Where the heavier nuclei go in HeH₄⁵⁺ as a piece of the face-centred cubic lattice

Sites 1–5 are fixed at (0,0,1), (0,1,0), (1,1,1), (2,0,1) and (2,2,1), in units of 1.6/√2. Arrangement I has He on 1; II has He on 2; III has He on 3; IV has He on 4; V has He on 5. The other sites hold protons. An electron in ℝ³ has H = −½Δ − Σ Zᵢ/rᵢ in atomic units, Zᵢ being the 5 charges and rᵢ its distances to them. How do I, II, III, IV and V rank by the ground energy E, and by E + U with the nuclear repulsion U?

Bounds are rounded outwards (lower ones down, upper ones up). Differences and the percentage come from the printed bounds.

First, each one's point group, its repulsion, and the upper bound from an atomic orbital exp(−Zᵢrᵢ) on the best site:
I (C₁): U = 7/1.6 + 3/√5.12 + 2/√7.68 + 2/3.2 is in [7.04751, 7.04752]. Site 1 feels the potential 2/1.6 + 1/2.26 + 1/3.2 ≈ 2.00, and gives E ≤ −3.99.
II (C₁): U = 7/1.6 + 2/√5.12 + 4/√7.68 + 1/3.2 is in [7.01475, 7.01476]. Site 2 feels the potential 2/1.6 + 2/2.77 ≈ 1.97, and gives E ≤ −3.96.
III (C₁): U = 9/1.6 + 2/√5.12 + 2/√7.68 + 1/3.2 is in [7.54307, 7.54308]. Site 3 feels the potential 4/1.6 ≈ 2.50, and gives E ≤ −4.48.
IV (C₁): U = 6/1.6 + 4/√5.12 + 3/√7.68 + 1/3.2 is in [6.91279, 6.91280]. Site 4 feels the potential 1/1.6 + 2/2.26 + 1/2.77 ≈ 1.87, and gives E ≤ −3.86.
V (C₁): U = 6/1.6 + 3/√5.12 + 3/√7.68 + 2/3.2 is in [6.78335, 6.78336]. Site 5 feels the potential 1/1.6 + 1/2.26 + 1/2.77 + 1/3.2 ≈ 1.74, and gives E ≤ −3.73.

By Lieb's monotonicity theorem, E can't fall if none of the 10 distances shrinks. No matching of equal nuclei does that for any two of I, II, III, IV and V.

Write E = −k²/2. Relative to −½Δ + k²/2, each k/rᵢ has the eigenvalue 1/n on the nth shell of Sturmians (hydrogen orbitals with exponent k) about its site. Raising these to 1/(N+1) past shell N can only strengthen the attraction, and dropping them only weaken it, so finite matrices enclose E (Birman–Schwinger). The table has these enclosures, and how many of the 10 pairs they order.
N | I | II | III | IV | V | by E | by E+U | time
2 | [−5.60, −2.83] | [−5.60, −2.80] | [−5.63, −3.04] | [−5.58, −2.68] | [−5.58, −2.59] | 0 | 0 | 0.1 s
4 | [−4.40, −3.77] | [−4.38, −3.74] | [−4.67, −4.25] | [−4.28, −3.69] | [−4.22, −3.55] | 1 | 0 | 0.2 s
6 | [−4.22, −4.01] | [−4.19, −3.99] | [−4.57, −4.44] | [−4.09, −3.89] | [−3.99, −3.76] | 5 | 0 | 0.7 s
9 | [−4.161, −4.091] | [−4.133, −4.064] | [−4.537, −4.492] | [−4.031, −3.964] | [−3.914, −3.835] | 9 | 4 | 9.2 s

N = 9 leaves open I/II in E, and I/II, I/IV, I/V, II/IV, II/V, IV/V in E + U. The ground state is invariant under its point group, and the same shells give a floor ρ under the second invariant level. So an invariant Gaussian trial function with variance σ² has Temple's E ≥ ⟨H⟩ − σ²/(ρ − ⟨H⟩).
I: 565 functions (21 s) give E ≤ ⟨H⟩ ≤ −4.133777 and σ² ≤ 0.000126; with ρ = −3.2, E(I) ≥ −4.133777 − 0.000126/0.933777 ≥ −4.13392.
II: 565 functions (20 s) give E ≤ ⟨H⟩ ≤ −4.105714 and σ² ≤ 0.000126; with ρ = −3.21, E(II) ≥ −4.105714 − 0.000126/0.895714 ≥ −4.10586.
IV: 565 functions (19 s) give E ≤ ⟨H⟩ ≤ −4.004026 and σ² ≤ 9.69×10⁻⁵; with ρ = −3.25, E(IV) ≥ −4.004026 − 9.69×10⁻⁵/0.754026 ≥ −4.00416.
V: 565 functions (21 s) give E ≤ ⟨H⟩ ≤ −3.881681 and σ² ≤ 9.26×10⁻⁵; with ρ = −3.28, E(V) ≥ −3.881681 − 9.26×10⁻⁵/0.601681 ≥ −3.88184.

With the best bounds above, the differences in E are I − III in [0.358, 0.404], II − I in [0.02791, 0.02821], IV − II in [0.10155, 0.10184] and V − IV in [0.12218, 0.12248]. So III < I < II < IV < V. The widest enclosure is 7.4% of the least difference between III and V, 0.61016. The differences in E + U are IV − V in [0.00695, 0.00727], II − IV in [0.00011, 0.00042], I − II in [0.00454, 0.00486] and III − I in [0.092, 0.138]. So V < IV < II < I < III.